21 particles with the Riesz repulsion 1/r² in a periodic 3D cell

21 identical classical particles lie in a periodic cell of volume 21, which is the primitive cell of a bcc lattice. They and their images interact by v(r) = 1/r², in a uniform neutralizing background. Enclose e₀, the least value of the energy per particle e.

Bounds are rounded outwards (lower ones down, upper ones up). Gaps come from the printed bounds.

The edges are 3.01, 3.01, 3.01, and the wave exp(2πik·x) with indices (n₁ n₂ n₃) has k² = q/6.041, where q = n₁² + n₂² + n₃² + n₁n₂ + n₁n₃ + n₂n₃. Take Ewald's split v = s + w with s = ∫ exp(−τr²) dτ over τ > π, and let a hat denote the Fourier transform. Then e = b + ½ Σ s(r) + ½ Σ m ŵ(k). The first sum is over a particle's partners and images, averaged over particles, and the second over k ≠ 0, with m = |Σ exp(2πik·x)|²/441. The constant is b = [−ŝ(0) − w(0)]/2 = −4.71239. Both sums are nonnegative, so e₀ ≥ −4.713.

A Bravais lattice fits if its reciprocal basis has integer indices with determinant ±21. The best found are:
basis | q | first three r (partners) | ½ Σ s | ½ Σ m ŵ | e, at most
(1 0 2) (1 2 −3) (2 −3 1) | 7, 7, 7 | 1.003 (2), 1.082 (2), 1.11 (2) | 0.1030 | 0.0909 | −4.5184
(3 −1 −1) (1 0 2) (1 −3 2) | 6, 7, 7 | 1.02 (4), 1.082 (2), 1.216 (2) | 0.10968 | 0.09767 | −4.5050
(1 1 −3) (2 1 0) (3 −2 0) | 6, 7, 7 | 1.003 (2), 1.073 (6), 1.469 (12) | 0.1153 | 0.1035 | −4.4935
(2 −2 −1) (1 0 2) (3 1 −2) | 5, 7, 9 | 0.947 (2), 1.06 (2), 1.082 (2) | 0.1291 | 0.1205 | −4.4627
The best of 304 numerical descents is lower by 0.0006. A particle's nearest partners average 2 at 1.00, 1.71 at 1.09, 1.71 at 1.11, 0.86 at 1.14, 1.71 at 1.16 and 0.86 at 1.19, and its verified energy gives e₀ ≤ −4.5190.

Following Delsarte and Yudin, move a function g(x) = Σ g_k cos(2πk·x)/21 from the first sum to the second. Both stay nonnegative if g lies below s summed over images and g_k ≥ −ŵ(k), and the bound rises by [g₀ − g(0)]/2. Linear programs find g, and Taylor bounds on boxes prove the inequality. Gaps are relative to the 0.193 between b and the upper bound. Unused waves have g_k = 0, so their ½ Σ m ŵ is dropped, which is listed for the best trial on the same scale. The relaxed (dual) optimum can give an unused wave an impossible m ≤ −0.002, and the first with k² < 5.5 is named.
q up to | waves | lower bound | gap | dropped | violated | seconds
2 | 18 | −4.683 | 85% | 47% | m(2 0 −1) = −0.22 | 0.2
4 | 54 | −4.634 | 60% | 47% | m(2 1 −1) = −0.11 | 0.2
7 | 134 | −4.5807 | 32% | 5.2% | m(3 1 −1) = −0.073 | 0.5
13 | 320 | −4.5423 | 12% | 0.11% | m(4 1 −2) = −0.082 | 0.5
22 | 626 | −4.5387 | 10% | under 0.1% | m(5 2 −2) = −0.090 | 1.2
29 | 958 | −4.5387 | 10% | under 0.1% | m(5 3 −4) = −0.025 | 1.0
So −4.5387 ≤ e₀ ≤ −4.5190.

Some waves of the best certificate, with m averaged over those related by symmetry (uncertified; 0 means zero within the solvers' tolerance):
indices | number | q | k | ŵ | ŵ + g_k | m, relaxed | m, trial
(1 0 0) | 12 | 1 | 0.407 | 2.38 | 2.50 | 0 | 5×10⁻⁶
(1 1 −1) | 6 | 2 | 0.575 | 0.815 | 0.843 | 0 | 0
(2 0 −1) | 24 | 3 | 0.705 | 0.345 | 0.327 | 0 | 7×10⁻⁵
(2 0 0) | 12 | 4 | 0.814 | 0.160 | 0.124 | 0 | 0.0002
(2 1 −1) | 24 | 5 | 0.910 | 0.0780 | 0.0441 | 0 | 0
(3 −1 −1) | 8 | 6 | 0.997 | 0.0394 | 0.0083 | 0 | 9×10⁻⁶
(3 0 −1) | 48 | 7 | 1.076 | 0.0203 | 0 | 0.12 | 0.16
(2 2 −2) | 6 | 8 | 1.151 | 0.0107 | 0 | 0.13 | 0
(3 0 0) | 12 | 9 | 1.221 | 0.00571 | 0 | 0.31 | 0.16
(3 1 −2) | 24 | 9 | 1.221 | 0.00571 | 0 | 0.15 | 0.013
(3 1 −1) | 24 | 10 | 1.287 | 0.00308 | 0 | 0.0047 | 0.082
(3 2 −2) | 24 | 13 | 1.467 | 0.000505 | 0.0034 | 0 | 0.078
Over all waves, and from unrounded values, the trial's ½ Σ (ŵ + g_k) m is 34% of the gap, with 16% from (3 2 −2), and its pairs' s − g is the rest.

The infinite fcc crystal has e = −4.5372. That lies within the enclosure, so no frustration is proved.